A sum of squares for spinless fermions on a sawtooth ring of three triangles

The c are fermion operators, and n = c†c. There are N particles. Enclose the lowest eigenvalue E₀ of
  (a) H = n₁n₂ + n₁n₃ + n₁n₅ + n₁n₆ + n₂n₃ + n₃n₄ + n₃n₅ + n₄n₅ + n₅n₆ + (2c†₁c₂ + 2c†₁c₃ + 2c†₁c₅ + 2c†₁c₆ + 2c†₂c₃ + 2c†₃c₄ + 2c†₃c₅ + 2c†₄c₅ + 2c†₅c₆ + h.c.); N = 4
  (b) H = −n₁n₂ − n₁n₃ − n₁n₅ − n₁n₆ − n₂n₃ − n₃n₄ − n₃n₅ − n₄n₅ − n₅n₆ − (c†₁c₂ + c†₁c₃ + c†₁c₅ + c†₁c₆ + c†₂c₃ + c†₃c₄ + c†₃c₅ + c†₄c₅ + c†₅c₆ + h.c.); N = 4

Bounds are rounded outwards (lower ones down, upper ones up). Unless stated otherwise, percentages come from the rounded numbers as printed.

(a) The aim is to write the energy as a constant plus squares A†A, whose means cannot be negative. H is unchanged by complex conjugation and the site permutations (1 3 5)(2 4 6) and (1 3)(4 6). Average the ground state over the group that these generate, and write ≃ between operators that then have equal means. Then H ≃ 24c†₁c₂ + 12c†₁c₃ + 6n₁n₂ + 3n₁n₃. Take
  A₁ = 2c₁ + c₂ + 2c₃ + c₄ + 2c₅ + c₆
    A₁†A₁ = 4n₁ + n₂ + 4n₃ + n₄ + 4n₅ + n₆ + (2c†₁c₂ + 4c†₁c₃ + 2c†₁c₄ + 4c†₁c₅ + 2c†₁c₆ + 2c†₂c₃ + c†₂c₄ + 2c†₂c₅ + c†₂c₆ + 2c†₃c₄ + 4c†₃c₅ + 2c†₃c₆ + 2c†₄c₅ + c†₄c₆ + 2c†₅c₆ + h.c.) ≃ 12n₁ + 3n₂ + 24c†₁c₂ + 24c†₁c₃ + 12c†₁c₄ + 6c†₂c₄
  A₂ = 12c†₁ − 10c†₂ + 2c†₄ − 3c†₅ − 6c†₆
    A₂†A₂ = 293 − 144n₁ − 100n₂ − 4n₄ − 9n₅ − 36n₆ + (120c†₁c₂ − 24c†₁c₄ + 36c†₁c₅ + 72c†₁c₆ + 20c†₂c₄ − 30c†₂c₅ − 60c†₂c₆ + 6c†₄c₅ + 12c†₄c₆ − 18c†₅c₆ + h.c.) ≃ 293 − 153n₁ − 140n₂ + 360c†₁c₂ + 72c†₁c₃ − 108c†₁c₄ − 56c†₂c₄
  A₃ = 3c†₃ − n₁c†₃ − 2n₂c†₃
    A₃†A₃ = 9 − 5n₁ − 8n₂ − 9n₃ + 4n₁n₂ + 5n₁n₃ + 8n₂n₃ − 4n₁n₂n₃ ≃ 9 − 14n₁ − 8n₂ + 12n₁n₂ + 5n₁n₃ − 4n₁n₂n₃
  (Σn − 4) ≃ −4 + 3n₁ + 3n₂, whose mean is 0
Let W = 9A₁†A₁ + A₂†A₂ + 12A₃†A₃ + 71(Σn − 4), and compare it with the energy term by term:
operator | coefficient in W | in 24H
c†₁c₂ | 9·24 + 360 = 576 | 576
c†₁c₃ | 9·24 + 72 = 288 | 288
n₁n₂ | 12·12 = 144 | 144
n₁n₃ | 12·5 = 60 | 72
n₁ | 9·12 − 153 + 12·(−14) + 71·3 = 0 | 0
c†₁c₄ | 9·12 − 108 = 0 | 0
n₂ | 9·3 − 140 + 12·(−8) + 71·3 = 4 | 0
c†₂c₄ | 9·6 − 56 = −2 | 0
n₁n₂n₃ | 12·(−4) = −48 | 0
1 | 293 + 12·9 + 71·(−4) = 117 | 0
So 24H ≃ W − 117 − 4n₂ + 2c†₂c₄ + 12n₁n₃ + 48n₁n₂n₃. As ⟨W⟩ ≥ 0 and products of n's have means in [0, 1] and the other terms in [−½, ½], E₀ ≥ (−117 − 4 − 1)/24 = −61/12 ≥ −5.0834.

For an upper bound, take the state (unnormalized; a ket lists its sites' occupations, and its own creation operators stand in the order of those sites):
  |111100⟩ − |111010⟩ + |111001⟩ + 2|110110⟩ − 2|110101⟩ − |101110⟩ + |101101⟩ + |011110⟩ − |011011⟩ + 2|010111⟩ − |001111⟩ on sites 1, 2, 3, 4, 5 and 6, with ⟨c†₁c₂⟩ = ⟨c†₄c₅⟩ = −1/20, ⟨c†₁c₃⟩ = ⟨c†₃c₅⟩ = −1/10, ⟨c†₁c₅⟩ = −7/20, ⟨c†₁c₆⟩ = ⟨c†₂c₃⟩ = ⟨c†₃c₄⟩ = ⟨c†₅c₆⟩ = −3/10, ⟨n₁n₂⟩ = ⟨n₄n₅⟩ = 11/20, ⟨n₁n₃⟩ = ⟨n₂n₃⟩ = ⟨n₃n₄⟩ = ⟨n₃n₅⟩ = 1/4, ⟨n₁n₅⟩ = ⟨n₁n₆⟩ = ⟨n₅n₆⟩ = 3/10
This gives 8·(−1/20) + 8·(−1/10) + 4·(−7/20) + 16·(−3/10) = −37/5 from the hopping and 2·(11/20) + 4·(1/4) + 3·(3/10) = 3 from the interaction. So ⟨H⟩ = −22/5 = −4.4.

Hence −5.0834 ≤ E₀ ≤ −4.4, a gap of 9.2% of the energy that the trial state gains by hopping (7.4). Numerically (uncertified) E₀ ≈ −4.4301, so the lower bound has 96% of the slack. Of the unrounded lower bound's slack in the ground state, in shares rounded to add up, the squares in turn hold 2%, 11%, 19%, and the leftover terms 68%.

(b) Average as before. Then H ≃ −12c†₁c₂ − 6c†₁c₃ − 6n₁n₂ − 3n₁n₃. Take
  A₁ = 4c†₁ + c†₃ + 4c†₅ + 4c†₆ + n₃c†₁
    A₁†A₁ = 49 − 16n₁ + 8n₃ − 16n₅ − 16n₆ − 9n₁n₃ − (5c†₁c₃ + 16c†₁c₅ + 16c†₁c₆ + 4c†₃c₅ + 4c†₃c₆ + 16c†₅c₆ + 4n₃c†₁c₅ + 4n₃c†₁c₆ + h.c.) ≃ 49 − 24n₁ − 16n₂ − 64c†₁c₂ − 50c†₁c₃ − 8c†₁c₄ − 9n₁n₃ − 8n₁c†₃c₅ − 8n₅c†₁c₂
  A₂ = 6n₂ − 6n₃ − c†₁c₅ − 6c†₂c₃ + 10c†₃c₂ + c†₅c₁ (a G condition, as squares of one-body operators are called)
    A₂†A₂ = n₁ + 136n₂ + 72n₃ + n₅ − 2n₁n₅ − 208n₂n₃ − (96c†₂c₃ − 16c†₁c†₂c₅c₃ + 16c†₁c†₃c₅c₂ + h.c.) ≃ 74n₁ + 136n₂ − 192c†₁c₂ − 208n₁n₂ − 2n₁n₃ + 32c†₁c†₂c₅c₃
  A₃ = 1 − 2c†₁c₂ + 2c†₁c₃ − 2c†₁c₅ − 2c†₂c₁ − 2c†₃c₁ + c†₃c₄ − c†₄c₃ − n₁n₅
    A₃†A₃ = 1 + 8n₁ + 4n₂ + 5n₃ + n₄ + 4n₅ − 8n₁n₂ − 8n₁n₃ − 5n₁n₅ − 2n₃n₄ − (4c†₁c₂ + 2c†₁c₄ + 2c†₁c₅ + 4c†₂c₃ − 4c†₂c₅ + 4c†₃c₅ + 4n₁c†₂c₅ − 4n₁c†₃c₅ − 4n₃c†₁c₄ − 2n₅c†₁c₂ + 2n₅c†₁c₃ + 2c†₁c†₃c₅c₄ − 2c†₁c†₄c₅c₃ + h.c.) ≃ 1 + 17n₁ + 5n₂ − 16c†₁c₂ − 12c†₁c₃ + 4c†₁c₄ − 10n₁n₂ − 13n₁n₃ + 4n₁c†₃c₅ + 4n₅c†₁c₂ − 4c†₁c†₂c₅c₃
  (Σn − 4) ≃ −4 + 3n₁ + 3n₂, whose mean is 0
Let W = 4A₁†A₁ + A₂†A₂ + 8A₃†A₃ − 38(Σn − 4):
operator | in W | in 48H
c†₁c₂ | 4·(−64) − 192 + 8·(−16) = −576 | −576
c†₁c₃ | 4·(−50) + 8·(−12) = −296 | −288
n₁n₂ | −208 + 8·(−10) = −288 | −288
n₁n₃ | 4·(−9) − 2 + 8·(−13) = −142 | −144
n₁ | 4·(−24) + 74 + 8·17 − 38·3 = 0 | 0
c†₁c₄ | 4·(−8) + 8·4 = 0 | 0
n₁c†₃c₅ | 4·(−8) + 8·4 = 0 | 0
n₂ | 4·(−16) + 136 + 8·5 − 38·3 = −2 | 0
n₅c†₁c₂ | 4·(−8) + 8·4 = 0 | 0
c†₁c†₂c₅c₃ | 32 + 8·(−4) = 0 | 0
1 | 4·49 + 8 − 38·(−4) = 356 | 0
So 48H ≃ W − 356 + 2n₂ + 8c†₁c₃ − 2n₁n₃. Thus E₀ ≥ (−356 − 4 − 2)/48 = −181/24 ≥ −7.5417.

For an upper bound, take the state:
  3|111100⟩ + 3|111010⟩ + 3|111001⟩ + 2|110101⟩ + 3|110011⟩ − 3|101110⟩ + 3|101011⟩ + 3|100111⟩ − 3|011110⟩ − 2|011101⟩ + 2|010111⟩ + 3|001111⟩ on sites 1, 2, 3, 4, 5 and 6, with ⟨c†₁c₂⟩ = ⟨c†₁c₆⟩ = ⟨c†₂c₃⟩ = ⟨c†₃c₄⟩ = ⟨c†₄c₅⟩ = ⟨c†₅c₆⟩ = 5/31, ⟨c†₁c₃⟩ = ⟨c†₁c₅⟩ = ⟨c†₃c₅⟩ = 13/93, ⟨n₁n₂⟩ = ⟨n₁n₆⟩ = ⟨n₂n₃⟩ = ⟨n₃n₄⟩ = ⟨n₄n₅⟩ = ⟨n₅n₆⟩ = 40/93, ⟨n₁n₃⟩ = ⟨n₁n₅⟩ = ⟨n₃n₅⟩ = 15/31
This gives −12·(5/31) − 6·(13/93) = −86/31 from the hopping and −6·(40/93) − 3·(15/31) = −125/31 from the interaction. So ⟨H⟩ = −211/31 ≤ −6.8064.

Hence −7.5417 ≤ E₀ ≤ −6.8064, a gap of 27% of the energy that the trial state gains by hopping (2.774). Numerically E₀ ≈ −6.8136, so the lower bound has over 99% of the slack. The squares hold 8%, 40%, 31%, and the leftover terms 21%.